Testing seven moments of two boson modes

The a are boson annihilation operators. Does any state have these means?
  (a) ⟨a₂⟩ = 0.44, ⟨a₁a₂²⟩ = 0.2, ⟨a₂†a₂⟩ = 0.26, ⟨a₂†a₂²⟩ = −0.08, ⟨a₂†²a₂²⟩ = 0.26, ⟨a₂†a₁a₂²⟩ = −0.2, ⟨a₁†a₂†a₁a₂⟩ = 0.16
  (b) ⟨a₂⟩ = 0.4, ⟨a₁a₂²⟩ = 0.2, ⟨a₂†a₂⟩ = 0.2, ⟨a₂†a₂²⟩ = 0.1, ⟨a₂†²a₂²⟩ = 0.6, ⟨a₂†a₁a₂²⟩ = −0.1, ⟨a₁†a₂†a₁a₂⟩ = 0.05
  (c) ⟨a₂⟩ = −0.18, ⟨a₁a₂²⟩ = −0.6, ⟨a₂†a₂⟩ = 1.34, ⟨a₂†a₂²⟩ = −0.42, ⟨a₂†²a₂²⟩ = 0.44, ⟨a₂†a₁a₂²⟩ = −0.3, ⟨a₁†a₂†a₁a₂⟩ = 0.24
  (d) ⟨a₂⟩ = 0.5, ⟨a₁a₂²⟩ = −0.4, ⟨a₂†a₂⟩ = 0.45, ⟨a₂†a₂²⟩ = 0.2, ⟨a₂†²a₂²⟩ = 0, ⟨a₂†a₁a₂²⟩ = −0.1, ⟨a₁†a₂†a₁a₂⟩ = 0.15

(a) For A = x₁·a₂† + x₂·a₁a₂ + x₃·a₂†a₂ with real x, every state has ⟨A†A⟩ = xᵀMx ≥ 0. Here Mᵢⱼ is the real part of ⟨Oᵢ†Oⱼ⟩, for the operators O in A. The given means are real, so the adjoint of each operator has the same mean:
  M₁₁ = 1 + ⟨a₂†a₂⟩; M₁₂ = ⟨a₁a₂²⟩; M₁₃ = ⟨a₂⟩ + ⟨a₂†a₂²⟩
  M₂₂ = ⟨a₁†a₂†a₁a₂⟩; M₂₃ = ⟨a₂†a₁a₂²⟩
  M₃₃ = ⟨a₂†a₂⟩ + ⟨a₂†²a₂²⟩
With the given numbers, M = [[1.26, 0.2, 0.36], [0.2, 0.16, −0.2], [0.36, −0.2, 0.52]]. No principal 2 × 2 minor is negative. Completing squares,
  50xᵀMx = (1/2)(5x₁ + 4x₂ − 5x₃)² + (1/54)(61x₁ + 27x₃)² − (497/27)x₁².

The squared forms are independent, so a negative coefficient makes xᵀMx negative for some x, and no state has these means. For example, A = a₂† − 3a₁a₂ − 2a₂†a₂ demands 1 − 4⟨a₂⟩ + 5⟨a₂†a₂⟩ − 6⟨a₁a₂²⟩ − 4⟨a₂†a₂²⟩ + 12⟨a₂†a₁a₂²⟩ + 9⟨a₁†a₂†a₁a₂⟩ + 4⟨a₂†²a₂²⟩ ≥ 0, but 1 − 4·0.44 + 5·0.26 − 6·0.2 − 4·(−0.08) + 12·(−0.2) + 9·0.16 + 4·0.26 = −0.26.

(b) With the given numbers, M = [[1.2, 0.2, 0.5], [0.2, 0.05, −0.1], [0.5, −0.1, 0.8]]. Completing squares,
  20xᵀMx = (4x₁ + x₂ − 2x₃)² + 3(3x₁ + 2x₃)² − 19x₁².

No state has these means: A = a₂† − 3a₁a₂ − a₂†a₂ demands 1 − 2⟨a₂⟩ + 2⟨a₂†a₂⟩ − 6⟨a₁a₂²⟩ − 2⟨a₂†a₂²⟩ + 6⟨a₂†a₁a₂²⟩ + 9⟨a₁†a₂†a₁a₂⟩ + ⟨a₂†²a₂²⟩ ≥ 0, but 1 − 2·0.4 + 2·0.2 − 6·0.2 − 2·0.1 + 6·(−0.1) + 9·0.05 + 0.6 = −0.35.

(c) With the given numbers, M = [[2.34, −0.6, −0.6], [−0.6, 0.24, −0.3], [−0.6, −0.3, 1.78]]. Completing squares,
  50xᵀMx = (3/4)(−10x₁ + 4x₂ − 5x₃)² + (3/56)(28x₁ − 45x₃)² − (2141/56)x₃².

No state has these means: A = a₂† + 3a₁a₂ + a₂†a₂ demands 1 + 2⟨a₂⟩ + 2⟨a₂†a₂⟩ + 6⟨a₁a₂²⟩ + 2⟨a₂†a₂²⟩ + 6⟨a₂†a₁a₂²⟩ + 9⟨a₁†a₂†a₁a₂⟩ + ⟨a₂†²a₂²⟩ ≥ 0, but 1 + 2·(−0.18) + 2·1.34 + 6·(−0.6) + 2·(−0.42) + 6·(−0.3) + 9·0.24 + 0.44 = −0.32.

(d) With the given numbers, M = [[1.45, −0.4, 0.7], [−0.4, 0.15, −0.1], [0.7, −0.1, 0.45]]. Completing squares,
  20xᵀMx = (1/3)(−8x₁ + 3x₂ − 2x₃)² + (1/69)(23x₁ + 26x₃)² − (49/23)x₃².

No state has these means: A = a₂† + 2a₁a₂ − a₂†a₂ demands 1 − 2⟨a₂⟩ + 2⟨a₂†a₂⟩ + 4⟨a₁a₂²⟩ − 2⟨a₂†a₂²⟩ − 4⟨a₂†a₁a₂²⟩ + 4⟨a₁†a₂†a₁a₂⟩ + ⟨a₂†²a₂²⟩ ≥ 0, but 1 − 2·0.5 + 2·0.45 + 4·(−0.4) − 2·0.2 − 4·(−0.1) + 4·0.15 = −0.1.